An off-centre donor in a parabolic dot

The confinement has ω_x = 0.25, ω_y = 0.25 and ω_z = 0.25. In effective atomic units and without spin, H = ½p² + 0.03125x² + 0.03125y² + 0.03125(z − 0.5)² − 1/r. Enclose E, the lowest level with L_z = m = 2, in the 3D continuum.

Bounds, including intermediate ones, are rounded outwards (lower ones down, upper ones up). Gaps and percentages come from the printed numbers.

Expanded, H = H₀ − 1/r with H₀ = ½p² + 0.03125ρ² + 0.03125z² − 0.03125z + 0.0078125, where ρ² = x² + y². Its transverse frequency is 0.25. Its spectrum in the sector starts at E₀ = 3·0.25 + 0.5·0.25 = 0.875.

Dropping the harmonic terms leaves the Coulomb level n = 3, so E ≥ −1/18. The tangent 0.03125ρ² ≥ 0.4399 − 1.54875/ρ² turns |m| = 2 into 0.95 and n into 1.95, so dropping the well in z, E ≥ 0.3084. Giving 0.16p² to the attraction puts its level n = 3 at −(1/18)/0.32. Then H₀ − 0.16p² starts at 0.875·√0.68 ≥ 0.7215. Together, E ≥ 0.5478. From above, the trial function r² e^(−λr) with nℓ = 3d has ⟨H⟩ = 0.5λ² − (1/3)λ + 0.0078125 + 0.4375/λ², and λ = 1.1 gives E ≤ 0.6078.

To prove E ≥ ε, show that H − ε has no negative eigenvalue. For a share t of the kinetic energy, write H − ε = [t(p² + λ²)/2 − 1/r] + W. The bracket is diagonal in the Sturmians, which are Coulomb functions with the common exponent λ and ⟨1/r⟩ = 1. Its entries are tλn − 1, with n = radial nodes + ℓ + 1, so only the first few are negative. If W ≥ 0, then W ≥ WP(PWP)⁻¹PW for any projector P (Aronszajn), and with P on a few Sturmians that leaves a finite matrix. For one function φ, with w = ⟨s, Wφ⟩ on each Sturmian s, the determinant changes sign, so that one negative eigenvalue is lifted, if ⟨φ, Wφ⟩ + Σw²/(tλn − 1) < 0. Sturmians left out of a table have w = 0.

Take t = 0.2658, λ = 1.2 and ε = 0.5583. Then H₀ − 0.1329p² starts at 0.875·√0.7342 ≥ 0.74974. That is at least ε + tλ²/2 = 0.749676, so W ≥ 0. For the single Sturmian φ with nℓ = 3d,
  Wφ = [2.64312/r − 1.2704875 + 0.03125ρ² + 0.03125z² − 0.03125z]φ.
The table has each operator's element between s and φ at λ = 1. By scaling, w is their sum with the weights −1.2704875/1.2 ≈ −1.05874, 0.03125/1.2³ ≈ 0.0180845, 0.03125/1.2³ ≈ 0.0180845 and −0.03125/1.2² ≈ −0.0217014, plus 2.64312 for s = φ.
s (nℓ) | overlap | ρ² | z² | z | w | tλn − 1 | w²/(tλn − 1)
3d | 3 | 36 | 6 | 0 | 0.2264 | −0.04312 | −1.189
4d | −√6/2 | −18√6 | −3√6 | 0 | 0.3664 | 0.27584 | 0.4867
4f | 0 | 0 | 0 | 2√6 | −0.1063 | 0.27584 | 0.04096
5d | 0 | 36√21/7 | 6√21/7 | 0 | 0.4972 | 0.5948 | 0.4156
5f | 0 | 0 | 0 | −√3 | 0.03759 | 0.5948 | 0.002376
5g | 0 | −30√7/7 | 30√7/7 | 0 | 0 | 0.5948 | 0
6d | 0 | −9√14/7 | −3√14/14 | 0 | −0.1015 | 0.91376 | 0.01127
6g | 0 | 3√70/7 | −3√70/7 | 0 | 0 | 0.91376 | 0
The last column and ⟨φ, Wφ⟩ = 0.2264 add up to −0.0057 < 0. That lifts the bracket's only negative entry, so E ≥ 0.5583.

Now P takes all Sturmians with n ≤ N. The upper bound is Rayleigh–Ritz's in the same shells, with its own λ, and both are checked in interval arithmetic.
N | functions | λ | t | lower | upper | gap/binding | seconds, given λ
3 | 1 | 1.2 | 0.2658 | 0.5583 | 0.608 | 0.16 | 0.01
4 | 3 | 1.6 | 0.1817 | 0.5587 | 0.571 | 0.039 | 0.01
5 | 6 | 1.9 | 0.1398 | 0.55919 | 0.5631 | 0.012 | 0.01
7 | 15 | 1.5 | 0.1987 | 0.559721 | 0.56021 | 0.0016 | 0.02
9 | 28 | 1.5 | 0.1987 | 0.559721 | 0.559791 | 2.2e-4 | 0.03
12 | 55 | 2.5 | 0.08823 | 0.5597636 | 0.55976679 | 1.0e-5 | 0.04
16 | 105 | 2 | 0.12 | 0.5597666155 | 0.5597666198 | 1.4e-8 | 0.03
The binding energy obeys 0.3152333802 ≤ E₀ − E ≤ 0.3152333845, and relative gaps use its lower end. The earlier lower bounds fall short of the best upper one by 195% (free atom), 80% (tangent), 3.8% (shared kinetic energy) and 0.47% (one-function projection).

Keeping only the lowest angular momenta, at N = 12 and the same λ, with t searched afresh:
max ℓ | its weight in ψ at N = 16 (uncertified) | lower | upper
2 | 0.9822 | 0.521 | 0.5652
3 | 0.0176 | 0.559753 | 0.559855
4 | 1.5e-4 | 0.5597626 | 0.55976752
5 | 8.6e-7 | 0.5597636 | 0.55976679
6 | 3.6e-9 | 0.5597636 | 0.55976679

The best Ritz function's moments (uncertified), with the first trial's in brackets, are ⟨1/r⟩ ≈ 0.334 (0.367), ⟨ρ²⟩ ≈ 9.97 (9.92), ⟨z²⟩ ≈ 1.79 (1.65) and ⟨z⟩ ≈ 0.346 (0).

Other levels, bounded the same way:
sector | level | lower | upper | level − E ≥ | ≤
m = 0 | 1 | −0.41597 | −0.41596 | −0.97574 | −0.97572
m = 1 | 1 | 0.21054 | 0.21056 | −0.34923 | −0.34920

Varying a factor on the confining frequencies:
factor | E₀ | binding at least | at most
0.3 | 0.2625 | 0.18262 | 0.18264
0.7 | 0.6125 | 0.26743 | 0.26744
1 | 0.875 | 0.31523 | 0.31524
1.4 | 1.225 | 0.36847 | 0.36848